The Hartree–Fock weight in HOS⁺, from energy moments

HOS⁺ lies in the yz plane, with z pointing from O to S and H on the +y side. It has O–H = 1.00 Å, O–S = 1.55 Å and ∠HOS = 116°. Ĥ is the Coulomb Hamiltonian of 12 electrons (12 more are frozen) in 9 orbitals: 6a′² 7a′² 8a′² 9a′² 2a″² 10a′² of Hartree–Fock (RHF) in cc-pVDZ, and the 3 virtual combinations closest to the STO-3G space. Its rounded integrals define a finite-basis problem, not the continuum one. Energies are in mEh, with totals counted from E(RHF) = −472.557 Eh. The Fock levels are 6a′ −1760 (73% on O), 7a′ −1249 (56% on S), 8a′ −1025 (58% on O), 9a′ −923 (58% on O), 2a″ −889 (81% on O), 10a′ −694 (88% on S), 3a″ −283 (81% on S), 11a′ 33 (58% on S) and 12a′ 223 (58% on H). Percentages are uncertified weights of orbitals on atoms and, below, of vectors in excitations i → a of the RHF determinant (only the largest are listed).

ψ is the lowest of 1316 ¹A′ states (in Cs), with energy E₀. Bound w = |⟨Φ|ψ⟩|², for the RHF determinant Φ, from its Lanczos coefficients a_k (diagonal) and b_k, which encode its energy moments, and a sharp floor under the second level. Bounds are rounded outwards. Widths are taken from the printed bounds; other table entries, intermediate steps and diagnostics use unrounded values.

As exceptions, (V/D)², the share of the variance and the share of the slack come from the printed numbers.

The second ¹A′ level (92% 10a′² → 3a″²), rounded down, is β = 25. A verified Cholesky factorization of Ĥ − β plus a rank-one term proves that only ψ lies below it (this step needs the whole matrix, and is not timed below). So w is Φ's whole weight below 25. These are the heaviest excitations in ψ, each with the norm V and mean energy D of its part of ĤΦ, and the first-order weight (V/D)² (all uncertified):
excitation | coupling V | energy D | (V/D)² | weight in ψ
2a″² → 3a″² | 111 | 866 | 0.016 | 0.016
9a′ 2a″ → 3a″ 11a′ | 142 | 1097 | 0.017 | 0.012
2a″ → 3a″ | 0 | – | 0 | 0.012
10a′² → 3a″² | 24 | 109 | 0.048 | 0.0081
9a′² → 11a′² | 88 | 1217 | 0.0052 | 0.0028

Their V² make up 25% of the variance, b₁² = 400.10². With a₁ = 0, Cantelli's inequality gives w ≥ 25²/(25² + 400.10²) ≈ 0.0038. Next, a₂ = 1991.18, so the Ritz values are 995.59 ∓ √(995.59² + 400.10²) = −77.39 and 2068.57. As E₀ is below the first, averaging (Ĥ − 2068.57)² in Φ gives w ≤ (400.10² + 2068.57²)/2145.96² ≈ 0.964 (Gauss). For the other side, the pivots of the Lanczos matrix minus β start from d₁ = −25, with d₂ = 1991.18 − 25 + 400.10²/25 = 8369.4. Closing the chain with a* = β + b₂²/d₂ = 25 + 936.49²/8369.4 = 129.8 makes β an eigenvalue, with the levels −341, 25 and 2437 (Gauss–Radau) and the lowest eigenvector (1, −0.8523, 1.6954). No spectrum with these moments has less weight below β (Chebyshev–Markov–Stieltjes), so w ≥ 1/(1 + 0.8523² + 1.6954²) ≈ 0.217.

Repeating this for 10 steps (7 ms to find a_k and b_k), the lowest levels also enclose E₀ (Lehmann, Ritz). The last column uses the uncertified w = 0.91501:
k | a_k | b_k | d_k | a* | E₀ ≥ | E₀ ≤ | w ≥ | w ≤ | width/(1 − w)
1 | 0 | 400 | −25 | −6378 | −6403.3 | 0 | 0.003 | 1 | 12
2 | 1991 | 936 | 8369 | 130 | −341.1 | −77.3 | 0.217 | 0.964 | 8.8
3 | 3086 | 1666 | 2957 | 964 | −158.3 | −88.7 | 0.527 | 0.950 | 5.0
4 | 3728 | 1898 | 2764 | 1329 | −118.5 | −92.7 | 0.724 | 0.941 | 2.6
5 | 3897 | 1984 | 2568 | 1558 | −106.1 | −94.5 | 0.819 | 0.935 | 1.4
6 | 3636 | 1837 | 2079 | 1648 | −101.8 | −95.7 | 0.860 | 0.930 | 0.82
7 | 3599 | 1820 | 1952 | 1723 | −99.9 | −96.5 | 0.881 | 0.926 | 0.53
8 | 3866 | 1856 | 2144 | 1632 | −98.9 | −96.9 | 0.894 | 0.922 | 0.33
9 | 3874 | 1713 | 2243 | 1333 | −98.18 | −97.22 | 0.903 | 0.920 | 0.20
10 | 3621 | 1759 | 2287 | 1378 | −97.81 | −97.33 | 0.9093 | 0.9179 | 0.10

At k = 3, 92% of the slack is in the lower bound, whose spectrum puts 0.44 at 25. The true second level has 0.0051, and the heaviest excited levels have 0.0051 at 25 (92% 10a′² → 3a″²), 0.018 at 194 (68% 2a″ → 3a″) and 0.0036 at 644 (60% 2a″² → 3a″²), uncertified. Lowering β to −36 or −73 would leave w ≥ 0.191 or 0.012. Knowing E₀ = −97.50 would give Eckart's w ≥ 25/122.50 ≈ 0.204, and Gordon's w ≤ 1/(1 + (97.50/400.10)²) ≈ 0.944, and then [0.790, 0.933] at k = 2, [0.868, 0.926] at k = 3 and [0.892, 0.922] at k = 4.

Varying O–S, with new orbitals each time:
O–S | b₁ | a₂ | b₂ | β | w ≥ (Cantelli) | w at k = 2 | w later | heaviest excitation
1.30 Å | 385 | 2313 | 1000 | 84 | 0.045 | [0.430, 0.975] | [0.9480, 0.9525] at k = 9 | 0.95% 2a″² → 3a″²
1.55 Å | 400 | 1991 | 936 | 25 | 0.003 | [0.217, 0.964] | [0.9122, 0.9172] at k = 11 | 1.6% 2a″² → 3a″²
1.80 Å | 398 | 1729 | 924 | −25 | none | [0.063, 0.955] | [0.8215, 0.8250] at k = 14 | 5.6% 2a″ → 3a″
2.10 Å | 359 | 1483 | 841 | −73 | none | [0, 0.951] | [0.5215, 0.5262] at k = 19 | 23% 2a″ → 3a″
2.50 Å | 337 | 1414 | 820 | −119 | none | [0, 0.952] | [0.169, 0.233] at k = 20 | 35% 2a″ 10a′ → 3a″ 11a′

So w falls at each step from 1.30 Å to 2.50 Å.